The saturation field of the spin-(½, 2) XX chain

Each cell n ∈ ℤ has spins aₙ and bₙ of lengths ½ and 2 (ħ = 1), and

H = H₀ − h Sᶻ_total, with H₀ = Σₙ [aˣₙbˣₙ + aʸₙbʸₙ + bˣₙaˣₙ₊₁ + bʸₙaʸₙ₊₁].

Bracket h_sat, the least h at which the polarized state is a ground state.

Upper bounds are rounded up, after adding a tiny safety margin.

The polarized state has ⟨H₀⟩ = 0 per cell. A magnon (one spin lowered by a step) of momentum k costs an eigenvalue of h + T, where the Hermitian matrix T has

T_aa = 0, T_bb = 0, T_ab = 1 + e^(−ik).

With u = cos k, det(h + T) = h² − 2u − 2. This is (h − 2)(h + 2) at k = 0 and h² at k = π. Over all k, the largest root in h occurs at k = 0. Below it a magnon lowers the energy, so h_sat ≥ h₁ = 2, where det(h + T) = −2(u − 1).

For each spin let ν = s − Sᶻ and β = S⁺/√(2s). Then, summing the quadratic form over sites, H = const + β†(h + T)β + V, with

V = Σₙ h ν(bₙ)(ν(bₙ) − 1)/4.

At h = 2, with |A|² = A†A, β†(h + T)β = Σₙ [(1/4) |2a⁺ₙ + b⁺ₙ|² + (1/4) |b⁺ₙ + 2a⁺ₙ₊₁|²]. Every part is nonnegative at h₁, so h_sat = h₁ exactly.

For comparison, H is the sum of the translates of

K = aˣ₁bˣ₁ + aʸ₁bʸ₁ + bˣ₁aˣ₂ + bʸ₁aʸ₂ − h[(1/2) (aᶻ₁ + aᶻ₂) + bᶻ₁],

whose polarized state lies below all its states with 1, 2, 3 and 4 magnons beyond h ≈ 2.00000, 1.528, 1.000 and 0.655 respectively (no larger number needs more than the highest of these), so h_sat ≤ 2.00001.

With coupling g on bˣₙaˣₙ₊₁ + bʸₙaʸₙ₊₁, the cluster a₁…a₃ confirms each h₁ as h_sat to 0.00001:

g | h₁ | reached at
−1 | 2 | k = π
0.25 | 1.25 | k = 0
0.5 | 1.5 | k = 0
1.5 | 2.5 | k = 0
2 | 3 | k = 0
3 | 4 | k = 0